Enclosing the natural occupation numbers of cyclic S₂N₂

S₂N₂ is a rhombus with S on the y axis and N on the z axis. It has S–N = 1.67 Å and ∠NSN = 90°. Ĥ is the Coulomb Hamiltonian of 12 electrons (34 more are frozen) in 10 orbitals: 7ag² 2b₃u² 5b₂u² 4b₁u² 2b₁g² 1b₂g² of Hartree–Fock (RHF) in cc-pVDZ, and the span of their 4 most occupied MP2 natural virtuals. Its rounded integrals define a finite-basis problem, not the continuum one. Energies are in mEh, with totals counted from E(RHF) = −903.806 Eh. The Fock levels are 7ag −619 (64% on N), 2b₃u −617 (57% on S), 5b₂u −469 (70% on S), 4b₁u −448 (91% on N), 2b₁g −388 (100% on S), 1b₂g −387 (100% on N), 3b₃u 82 (58% on N), 6b₂u 332 (53% on S), 3b₃g 343 (54% on S) and 8ag 583. Percentages are uncertified weights of orbitals on sets of like atoms and, below, of vectors in excitations i → a of the RHF determinant (only the largest are listed).

ψ is the lowest of 1832 ¹Ag states (in D₂h), and n₁ ≥ … ≥ n₁₀ are the eigenvalues of its spin-summed one-electron density matrix. Given sharp floors L under its energy and β under the next level, bound them from the energies E and occupations of trial states φ: configuration interaction truncated by excitation rank. Bounds are rounded outwards. Widths are taken from the printed bounds; other table entries, intermediate steps and diagnostics use unrounded values.

As an exception, sums of occupations come from their rounded bounds. The margin (±) from Weyl's inequality is rounded up.

The second ¹Ag level (44% 2b₃u → 3b₃u), rounded down, is β = 233. A verified Cholesky factorization of Ĥ − β plus a rank-one term proves that only ψ lies below it (this step needs the whole matrix, and is not timed below). A converged Temple bound gives L ≈ −102.9942. By Eckart, the angle between φ and ψ has sin²θ ≤ (E − L)/(β − L). Half of any orbital's occupation is a probability, sin²α, and no measurement separates two states by more than their angle, so α moves by at most θ. By min–max this holds for each n_k.

CISD lies 8.0557 above L, so θ ≤ arcsin √(8.0557/335.994) ≈ 0.1555. Its n₇ = 0.1118 has α = 0.2387, so ψ's lies between 2 sin²(0.2387 − θ) and 2 sin²(0.2387 + θ), in [0.013, 0.295]. Its n₆ = 1.9094 has α = 1.3564, so ψ's lies between 2 sin²(1.3564 − θ) and 2 sin²(1.3564 + θ), in [1.738, 1.994]. Weyl's inequality with the trace distance gives only n₇ = 0.1118 ± 0.310, which does not even prove it positive. The last column divides by the uncertified true n₇ = 0.138.
φ | dimension | ms to find φ | E − L | θ ≤ | true θ (uncertified) | n₆ of φ | of ψ | n₇ of φ | of ψ | width/n₇
RHF | 1 | <0.1 | 103 | 0.587 | 0.33 | 2 | [1.386, 2] | 0 | [0, 0.614] | 4.4
CISD | 54 | 2 | 8.06 | 0.156 | 0.071 | 1.9094 | [1.738, 1.994] | 0.1118 | [0.013, 0.295] | 2.0
CISDT | 239 | 8 | 4.57 | 0.117 | 0.051 | 1.9014 | [1.776, 1.978] | 0.1249 | [0.036, 0.261] | 1.6
CISDTQ | 741 | 140 | 0.184 | 0.0234 | 0.0081 | 1.8899 | [1.867, 1.911] | 0.1375 | [0.114, 0.163] | 0.36
CISDTQ5 | 1308 | 1500 | 0.0384 | 0.0107 | 0.0036 | 1.8895 | [1.879, 1.900] | 0.1380 | [0.127, 0.150] | 0.17
CISDTQ56 | 1706 | 3100 | 0.000396 | 0.00109 | 0.00032 | 1.8893 | [1.8883, 1.8904] | 0.1382 | [0.1370, 0.1393] | 0.017

With CISDTQ56's θ ≤ 0.00109:
occupation | φ's natural orbital | in φ | α | in ψ
n₁ | 100% 7ag | 1.9904 | 1.5014 | [1.99009, 1.99070]
n₂ | 100% 2b₃u | 1.9899 | 1.4995 | [1.98954, 1.99016]
n₃ | 100% 2b₁g | 1.9805 | 1.4719 | [1.98006, 1.98092]
n₄ | 100% 4b₁u | 1.9744 | 1.4573 | [1.97386, 1.97485]
n₅ | 100% 5b₂u | 1.9740 | 1.4566 | [1.97355, 1.97454]
n₆ | 100% 1b₂g | 1.8893 | 1.3333 | [1.8883, 1.8904]
n₇ | 100% 3b₃u | 0.1382 | 0.2660 | [0.1370, 0.1393]
n₈ | 100% 8ag | 0.0263 | 0.1150 | [0.02585, 0.02685]
n₉ | 100% 3b₃g | 0.0200 | 0.1002 | [0.01957, 0.02044]
n₁₀ | 100% 6b₂u | 0.0170 | 0.0923 | [0.01660, 0.01741]

The weak occupations, from n₇ on, add up to [0.1990, 0.2040], while 12 less the others gives [0.1984, 0.2046]. Between 0.02 and 1.98, a common rule for choosing active orbitals, lie n₄ to n₈, and n₉ remains undecided. Lowering L by 0.1 would widen n₇ to [0.121, 0.157], by 1 to [0.088, 0.199] and by 10 to [0.018, 0.358].